Classical spins with Kitaev and Dzyaloshinskii–Moriya terms on the honeycomb lattice, with J₁, K₁ and D₁

The infinite honeycomb lattice consists of the integer points (x, y) with x − y not divisible by 3, with metric R² = x² + xy + y². Each site has a classical unit vector S in three dimensions, and each pair of class 1 has the energy J₁ S·S′ + K₁ S_γS′_γ + D₁ n·(S×S′). For the separation (x, y) from S to S′, n is the shortest integer vector along (x + y, −x, −y), and γ is the axis on which n vanishes.

class | R² | example | pairs per site
1 | 1 | (1,0) to (0,1) | 3/2

Bound the ground-state energy per site, E₀, for (J₁, K₁, D₁) = (−5, −1, −3), (1, −5, −1), (−1, 4, −3) and (3, −3, −1).

Decimal bounds, including those on singular values, are rounded outwards (lower ones down, upper ones up). Gaps come from the printed bounds.

The Luttinger–Tisza method relaxes |S| = 1 on every site to ⟨|S|²⟩ = 1 on average. The energy is then a quadratic form in Fourier modes, so E₀ ≥ min λ(k), where λ is the lowest eigenvalue of Λ = ½ Σ M e^(ik·r), summed over the separations r from one sublattice to another, with M the matrix of a bond S·MS′. Here k·r = ux + vy, and the sublattices are those of (0,1) and (1,0). The nonzero upper entries are
Λ(1x,2x) = (1/2)J₁(e^(i(u−v)) + e^(iv) + e^(−iu)) + (1/2)K₁ e^(i(u−v))
Λ(1x,2y) = (1/2)D₁(e^(i(u−v)) − e^(iv))
Λ(1x,2z) = (1/2)D₁(e^(i(u−v)) − e^(−iu))
Λ(1y,2x) = −(1/2)D₁(e^(i(u−v)) − e^(iv))
Λ(1y,2y) = (1/2)J₁(e^(i(u−v)) + e^(iv) + e^(−iu)) + (1/2)K₁ e^(iv)
Λ(1y,2z) = (1/2)D₁(e^(iv) − e^(−iu))
Λ(1z,2x) = −(1/2)D₁(e^(i(u−v)) − e^(−iu))
Λ(1z,2y) = −(1/2)D₁(e^(iv) − e^(−iu))
Λ(1z,2z) = (1/2)J₁(e^(i(u−v)) + e^(iv) + e^(−iu)) + (1/2)K₁ e^(−iu)

Symmetric points of the zone, with some exact eigenvalues, are:
k₁ = (0°, 0°): (−3J₁ − K₁)/2 (×3), (3J₁ + K₁)/2 (×3)
k₂ = (120°, 0°): (−K₁ − 3D₁)/2, (K₁ − 3D₁)/2, −K₁/2, K₁/2, (3D₁ − K₁)/2, (K₁ + 3D₁)/2
k₃ = (120°, 60°): (−J₁ − K₁)/2, (J₁ + K₁)/2, and four more

For (−5, −1, −3), the largest singular value of M is at most 7.4463 in class 1, so term by term E₀ ≥ −(3/2)·7.4463 ≥ −11.17.
In floating point, λ = −8, −5, −5.4244 at the symmetric points. The least found is −9.1418, at k = (34.7°, 0°). A grid of N steps along each reciprocal period misses at most B(2π/N)²/8, where B sums bounds on Λ's second derivatives in those phases. With B = 64/9, the grids N = 8, 64, 8192 (refined only where needed, in interval arithmetic) have the least λ = −9.0679, −9.1412, −9.14177, and so prove E₀ ≥ −9.62, −9.1498, −9.1418, in 0.6 s.
Noncoplanar spins, optimized in the 20-site cell with periods (3,0), (−5,10) (directions not listed), have energies per site, coupling by coupling, of (−6.5349, −0.4314, −2.1719) and E ≤ −9.1382. So −9.1418 ≤ E₀ ≤ −9.1382. Relative to the size of the upper bound, the gaps were 22% (terms) and 0.039% (Luttinger–Tisza).

For (1, −5, −1), the largest singular value of M is at most 4.562 in class 1, so term by term E₀ ≥ −(3/2)·4.562 ≥ −6.85.
Here λ = −1, −4, −4 at the symmetric points. The least found is −4, at k₂ and k₃. With B = 28/9, the grids N = 8, 64, 8192 each have the least λ = −4, and so prove E₀ ≥ −4.24, −4.0038, −4.0001, in 0.2 s.
Coplanar spins with periods (1,1), (3,−3), pointing along [2,1,1] at (1,0); [2,−1,−1] at (0,1); [−2,1,1] at (2,0); [−2,−1,−1] at (0,2), have energies (−1/6, −5/2, −4/3) and E = −4. So −4.0001 ≤ E₀ ≤ −4. The gaps were 71% (terms) and 0.0025% (Luttinger–Tisza, all from the grid and rounding).

For (−1, 4, −3), the largest singular value of M is at most 6.359 in class 1, so term by term E₀ ≥ −(3/2)·6.359 ≥ −9.54.
Here λ = −1/2, −13/2, −6.2720 at the symmetric points. The least found is −13/2, at k₂. With B = 44/9, the grids N = 8, 64, 8192 have the least λ = −6.4539, −6.49904, −13/2, and so prove E₀ ≥ −6.84, −6.5050, −6.5001.
Coplanar spins with periods (1,1), (3,−3), pointing along [−299,188,188] at (1,0); [299,188,188] at (0,1); [−299,−188,−188] at (2,0); [299,−188,−188] at (0,2), have energies (−0.0584, −2, −4.2136) and E ≤ −6.2720. So −6.5001 ≤ E₀ ≤ −6.2720. The gaps were 52% (terms) and 3.6% (Luttinger–Tisza).

For (3, −3, −1), the largest singular value of M is at most 3.562 in class 1, so term by term E₀ ≥ −(3/2)·3.562 ≥ −5.35.
Here λ = −3, −3, −3.5616 at the symmetric points. The least found is −3.6166, at k = (71.2°, 35.6°). With B = 22/9, the grids N = 8, 64, 8192 have the least λ = −3.6056, −3.61656, −3.61656, and so prove E₀ ≥ −3.80, −3.6196, −3.6166, in 0.2 s. The eigenvector there is elliptical, with axis ratio 0.42 on the first sublattice.
Coplanar spins with periods (1,1), (3,−3), pointing along [1859,522,522] at (1,0); [1859,−522,−522] at (0,1); [−1859,522,522] at (2,0); [−1859,−522,−522] at (0,2), have energies (−1.09136, −3/2, −0.97019) and E ≤ −3.5615. So −3.6166 ≤ E₀ ≤ −3.5615. The gaps were 50% (terms) and 1.5% (Luttinger–Tisza).